Temple and Schur bounds for Cu₃Cr as a butterfly

Site 1 is Cr³⁺ (s = 3/2); sites 2, 3, 4 are Cu²⁺ (s = 1/2). H = Σ J Sᵢ·Sⱼ over 5 bonds (model values, cm⁻¹):
J = 20 on 1–4
J = 15 on 1–3
J = −11 on 2–3
J = −10 on 2–4
J = 9 on 1–2
Bound E(S), the lowest energy of total spin S, and find the ground state's spin.

Bounds are rounded outwards (lower ones down, upper ones up), and the squared elements w and the terms of Schur's sum are rounded up. Errors and differences come from the printed numbers.

With S(…) summing spins, H is H₀ = −11 S₂·S(3,4) + 15 S₁·S(2,3,4) plus V = −6 S₁·S₂ + 5 S₁·S₄ + S₂·S₄. If S(3,4) and S(2,3,4) have spins a and b, H₀ has Kambe's levels ε = 5.5 a(a+1) − 13 b(b+1) + 7.5 S(S+1) − 24. Piece by piece,
  S₄·S(1,2) ≥ −(1/2)×(2 + 1) = −1.5
  −6 S₁·S₂ ≥ −6×(3/2)×(1/2) = −4.5
  4 S₁·S₄ ≥ −4×(1/2)×(3/2 + 1) = −5
Pairs in several pieces get their full J: 4 + 1 = 5 on 1–4. So V ≥ −1.5 − 4.5 − 5 = −11.

By Weyl, a sector's nth level is at least its nth ε − 11; ρ is this bound for n = 2. Its first Kambe state has ⟨H⟩ = η ≥ E, where each bond of V adds J × projection factors × the dot product of the groups it joins. V's squared elements w to other states follow from 6j symbols, and only nonzero ones are listed. Temple gives E ≥ η − Σw/(ρ − η) if η < ρ. The Schur complement gives E ≥ L if L < ρ and Σ w/(ε − 11 − L) ≤ η − L.

S = 1, 3 multiplets: (a, b) = (1, 3/2) at ε = −46.75, (0, 1/2) at −18.75, (1, 1/2) at −7.75.
  η = −46.75 − 6×(1/3)×(−11/4) + 5×(1/3)×(−11/4) + 1×(1/2)×(1/2) = −547/12, between −45.584 and −45.583, and ρ = −29.75.
  To (0, 1/2) at −18.75: w = 5²×5/12 < 10.42
  To (1, 1/2) at −7.75: w = (−2×6 − 5)²×5/36 < 40.14
  Temple: E ≥ −45.584 − 50.56/15.833 ≥ −48.78.
  Schur: L = −47.57 works, as 10.42/17.82 + 40.14/28.82 ≤ 0.585 + 1.393 = 1.978 ≤ 1.986.

S = 0, 1 multiplet: (a, b) = (1, 3/2) at ε = −61.75.
  η = −61.75 − 6×(1/3)×(−15/4) + 5×(1/3)×(−15/4) + 1×(1/2)×(1/2) = −60.25, which is E.

Diagonalization certifies −47.025 ≤ E(1) ≤ −47.024. Errors from that upper end, relative to η − E ≈ −45.583 + 47.024 = 1.441, with Schur and Ritz keeping the lowest Kambe states exactly:
  Weyl: ≥ −57.75 (744%)
  Temple: ≥ −48.78 (122%)
  1 state: ≥ −47.57 (38%), ≤ −45.583 (100%)
  2 states: ≥ −47.18 (11%), ≤ −45.88 (79%)

For other spins Weyl gives E(2) ≥ −27.75 from (1, 3/2), E(3) ≥ 17.25 from (1, 3/2). So S = 0 is lowest, by between −47.025 + 60.25 = 13.225 and −47.024 + 60.25 = 13.226 cm⁻¹.